LiHe⁴⁺ at a bond length of 0.8: a moment bootstrap for the energy, and which identities to add

An electron moves around two fixed nuclei on the z axis: A, of charge 3, at z = −0.4, and B, of charge 2, at z = 0.4. Its distances are a from A and b from B. E is the ground-state energy. In atomic units, without the constant Coulomb energy between A and B,
  H = −∇²/2 + V, with V = −3/a − 2/b.
A large variational calculation gives E ≈ −7.21842 (computed), and the continuum starts at 0. The task is to prove a lower bound without a basis set.

Use the prolate spheroidal coordinates λ = 5(a + b)/4 and μ = 5(a − b)/4, and let p = λ² − μ², so that λ ≥ 1, −1 ≤ μ ≤ 1 and V = 5μ/(2p) − 25λ/(2p). The lowest state is unique and has no nodes, so it is a function of λ and μ. With Δ = ∇²,
  |∇λ|² = 25(λ² − 1)/(4p), |∇μ|² = 25(1 − μ²)/(4p), ∇λ·∇μ = 0, Δλ = 25λ/(2p), Δμ = −25μ/(2p).

Let ψ be the lowest state, ⟨X⟩ the mean of X with weight |ψ|², and g = ∇ ln ψ. For any function f, ⟨f(H − E)⟩ = 0, which after integrating by parts reads
  ⟨f|g|²/2 + f(V − E) − Δf/4⟩ = 0.
For any vector field Y, integrating by parts gives
  ⟨Y·g + div Y/2⟩ = 0,
where div(h∇v) = ∇h·∇v + hΔv. Here Y and ∇f must stay bounded near the charges, have no jumps, and grow at most like a power, so that no boundary term is left. The bootstrap keeps a few of these identities, forgets that they come from a wave function, and allows any probability distribution of the configuration and of g that satisfies them. The bound is the lowest energy of any allowed distribution. An identity that this distribution already satisfies can't improve it alone. One that it violates may not either, if other distributions tie with it. To prove a bound, add the identities with multipliers, so that f and Y become sums. Completing the square in g gives
  ⟨f(V − E) − Δf/4 + div Y/2 − |Y|²/(2f)⟩ ≤ 0, provided that f ≥ 0.
So if the function in these brackets is nowhere negative with E₀ in place of E, then (E − E₀)⟨f⟩ ≥ 0, and E ≥ E₀. “Proved” means that this was verified rigorously for all configurations by Bernstein subdivision. Proved bounds are rounded down, and the gaps and their percentages come from the bounds and E as printed. Limits are for ε → 0⁺, and a vanishing probability can still add to a mean that is large there. The distributions are rounded, so they meet even the kept identities only to within about 3% of their terms.

Each round scans a list of 16 simple identities for single additions, taking each f with its matching Y. It also looks for groups, by adding all the identities up to some degree and, if they gain, dropping the least useful in turn. It sets aside additions that gain too little, are numerically doubtful, or would bring more than 6 new identities or 17 in all. Of the rest it keeps the one with the largest estimate of ln(old gap/new gap)/(n + 1), even if another has a better bound. Here n is the number of identities added, and the gap is to the computed E. Any other additions shown are picked afterwards, and only if their bounds are worse and don't nearly tie. The tests on the distributions also come afterwards, and play no part in the choice.

Start with (1) and (2):
  (1) f = 1: ⟨|g|²⟩/2 + 5⟨μ/p⟩/2 − 25⟨λ/p⟩/2 − E = 0.
  (2) Y = ∇λ: ⟨∇λ·g⟩ + 25⟨λ/p⟩/4 = 0.
With f = 1 and Y = 2.4∇λ, E ≥ −18 is proved, which leaves a gap of 11 to the computed E.
The allowed distribution with the lowest energy is about this one (computed), which no wave function has:
  probability 1 at λ = 1/ε + 1, μ = 0 (far away, in the midplane), with g = −2.4∇λ
  probability 4.8ε at λ = 1, μ = ε − 1 (at A), with g = −2.4∇λ

Round 1. Some of the candidate identities, tested on this distribution with E = −18:
  (3) Y = μ∇μ: ⟨μ∇μ·g⟩ + 25⟨1/p⟩/8 − 75⟨μ²/p⟩/8 = 0.
    Here the left side is 0 + 7.5 − 22.5 ≈ −15.0.
  (4) Y = ∇μ: ⟨∇μ·g⟩ − 25⟨μ/p⟩/4 = 0.
    Here the left side is 0 + 15.0 ≈ 15.0.
  (5) f = λ: ⟨λ|g|²⟩/2 − 25⟨λ/p⟩/8 − 25⟨λ²/p⟩/2 + 5⟨λμ/p⟩/2 − E⟨λ⟩ = 0.
    Here the left side tends to +∞.
  (6) Y = λ∇λ: ⟨λ∇λ·g⟩ + 75⟨λ²/p⟩/8 − 25⟨1/p⟩/8 = 0.
    Here the left side tends to −∞.
Adding identities to those kept so far would give (computed):
  (3): E ≥ −8.3
  (4): E ≥ −12.5
  (5) and (6): E ≥ −17.0
Keep (3). With f = 1 and Y = 1.52∇λ − 1.1μ∇μ, E ≥ −8.31 is proved, which leaves a gap of 1.1.
The allowed distribution with the lowest energy is about this one (computed), which no wave function has:
  probability 1 at λ = 1.38, μ = −0.72 (0.26 from A), with g = −1.52∇λ − 0.792∇μ

Round 2. Some of the candidate identities, tested on this distribution with E = −8.31:
  (5) as above.
    Here the left side is 7.4 − 3.1 − 17.2 − 1.8 + 11.5 ≈ −3.2.
  (6) as above.
    Here the left side is −8.6 + 12.9 − 2.3 ≈ 2.0.
  (7) Y = λ∇μ: ⟨λ∇μ·g⟩ − 25⟨λμ/p⟩/4 = 0.
    Here the left side is −2.37 + 4.48 ≈ 2.11.
  (4) as above.
    Here the left side is −1.72 + 3.25 ≈ 1.53.
Adding identities to those kept so far would give (computed):
  (5) and (6): E ≥ −8.28
  (7): E ≥ −7.74
  (4): E ≥ −7.65
Keep (4). With f = 1 and Y = 1.43∇λ + (0.47 − 0.68μ)∇μ, E ≥ −7.66 is proved, which leaves a gap of 0.44.
The allowed distribution with the lowest energy is about this one (computed), which no wave function has:
  probability 0.9 at λ = 1.41, μ = −0.67 (0.30 from A), with g = −1.43∇λ − 0.926∇μ
  probability 0.1 at λ = 1.43, μ = 1 (on the axis, 0.17 from B), with g = −1.43∇λ + 0.21∇μ

Round 3. Some of the candidate identities, tested on this distribution with E = −7.66:
  (7) as above.
    Here the left side is −2.63 + 2.60 ≈ −0.03.
  (8) f = λ²: ⟨λ²|g|²⟩/2 + 25⟨1/p⟩/8 − 75⟨λ²/p⟩/8 − 25⟨λ³/p⟩/2 + 5⟨λ²μ/p⟩/2 − E⟨λ²⟩ = 0.
    Here the left side is 10.4 + 2.1 − 12.7 − 24.0 − 1.5 + 15.3 ≈ −10.4.
  (9) Y = λ²∇λ: ⟨λ²∇λ·g⟩ + 25⟨λ³/p⟩/2 − 25⟨λ/p⟩/4 = 0.
    Here the left side is −12.1 + 24.0 − 6.0 ≈ 5.9.
  (10) f = μ: ⟨μ|g|²⟩/2 + 25⟨μ/p⟩/8 − 25⟨λμ/p⟩/2 + 5⟨μ²/p⟩/2 − E⟨μ⟩ = 0.
    Here the left side is −2.41 − 0.93 + 5.19 + 0.90 − 3.85 ≈ −1.10.
  (11) Y = μ∇λ: ⟨μ∇λ·g⟩ + 25⟨λμ/p⟩/4 = 0.
    Here the left side is 2.57 − 2.60 ≈ −0.03.
  (12) Y = μ²∇μ: ⟨μ²∇μ·g⟩ + 25⟨μ/p⟩/4 − 25⟨μ³/p⟩/2 = 0.
    Here the left side is −0.84 − 1.85 + 1.00 ≈ −1.69.
Adding identities to those kept so far would give (computed):
  (7): no gain (meaning under about 1% of what is left to gain)
  (8) and (9): no gain
  (10) and (11): E ≥ −7.44
  (12): E ≥ −7.36
Keep (12). With f = 1 and Y = 1.39∇λ + (0.557 − 0.715μ − 0.22μ²)∇μ, E ≥ −7.365 is proved, which leaves a gap of 0.15.
The allowed distribution with the lowest energy is about this one (computed), which no wave function has:
  probability 0.6 at λ = 1.42, μ = −0.58 (0.34 from A), with g = −1.39∇λ − 0.898∇μ
  probability 0.28 at λ = 1.42, μ = 0.6 (0.33 from B), with g = −1.39∇λ − 0.049∇μ
  probability 0.12 at λ = 1.43, μ = −1 (on the axis, 0.17 from A), with g = −1.39∇λ − 1.05∇μ

Round 4. Some of the candidate identities, tested on this distribution with E = −7.365:
  (6) as above.
    Here the left side is −8.1 + 12.1 − 2.0 ≈ 2.0.
  (8) as above.
    Here the left side is 9.2 + 2.0 − 12.1 − 23.0 − 1.1 + 14.9 ≈ −10.1.
  (10) as above.
    Here the left side is −1.72 − 0.69 + 3.93 + 0.74 − 2.21 ≈ 0.05.
  (11) as above.
    Here the left side is 1.98 − 1.96 ≈ 0.02.
  (5) as above.
    Here the left side is 6.5 − 2.8 − 16.2 − 0.8 + 10.5 ≈ −2.8.
Adding identities to those kept so far would give (computed):
  (6) and (8): E ≥ −7.269
  (10) and (11): no gain
  (5) and (6): E ≥ −7.351
  (11): no gain
Keep (6) and (8). Leaving one of them out would give, for example (computed):
  (8) alone: no gain
With f = 1 + 0.007λ² and Y = (1.298 + 0.084λ)∇λ + (0.561 − 0.715μ − 0.22μ²)∇μ, E ≥ −7.271 is proved, which leaves a gap of 0.053.
The allowed distribution with the lowest energy is about this one (computed), which no wave function has:
  probability 0.48 at λ = 1.27, μ = −0.57 (0.28 from A), with g = −1.39∇λ − 0.887∇μ
  probability 0.21 at λ = 1.26, μ = 0.61 (0.26 from B), with g = −1.39∇λ − 0.043∇μ
  probability 0.19 at λ = 2.84, μ = −1 (on the axis, 0.74 from A), with g = −1.45∇λ − ∇μ
  probability 0.12 at λ = 1.5, μ = −1 (on the axis, 0.20 from A), with g = −1.4∇λ − 1.04∇μ

Round 5. Some of the candidate identities, tested on this distribution with E = −7.271:
  (5) as above.
    Here the left side is 8.0 − 2.8 − 16.4 − 0.9 + 11.6 ≈ −0.5.
  (11) as above.
    Here the left side is 3.36 − 2.23 ≈ 1.13.
  (9) as above.
    Here the left side is −20.9 + 25.6 − 5.7 ≈ −1.0.
Adding identities to those kept so far would give (computed):
  (5): E ≥ −7.256
  (11): E ≥ −7.264
  (9): E ≥ −7.263
Keep (5). With f = 1 − 0.047λ + 0.013λ² and Y = (1.2532 + 0.052λ)∇λ + (0.534 − 0.669μ − 0.2μ²)∇μ, E ≥ −7.257 is proved, which leaves a gap of 0.039.
One more round was tried, but did not end in a better proved bound.

With 8 identities, the gap is 0.36% of the first one, and 0.53% of the binding energy.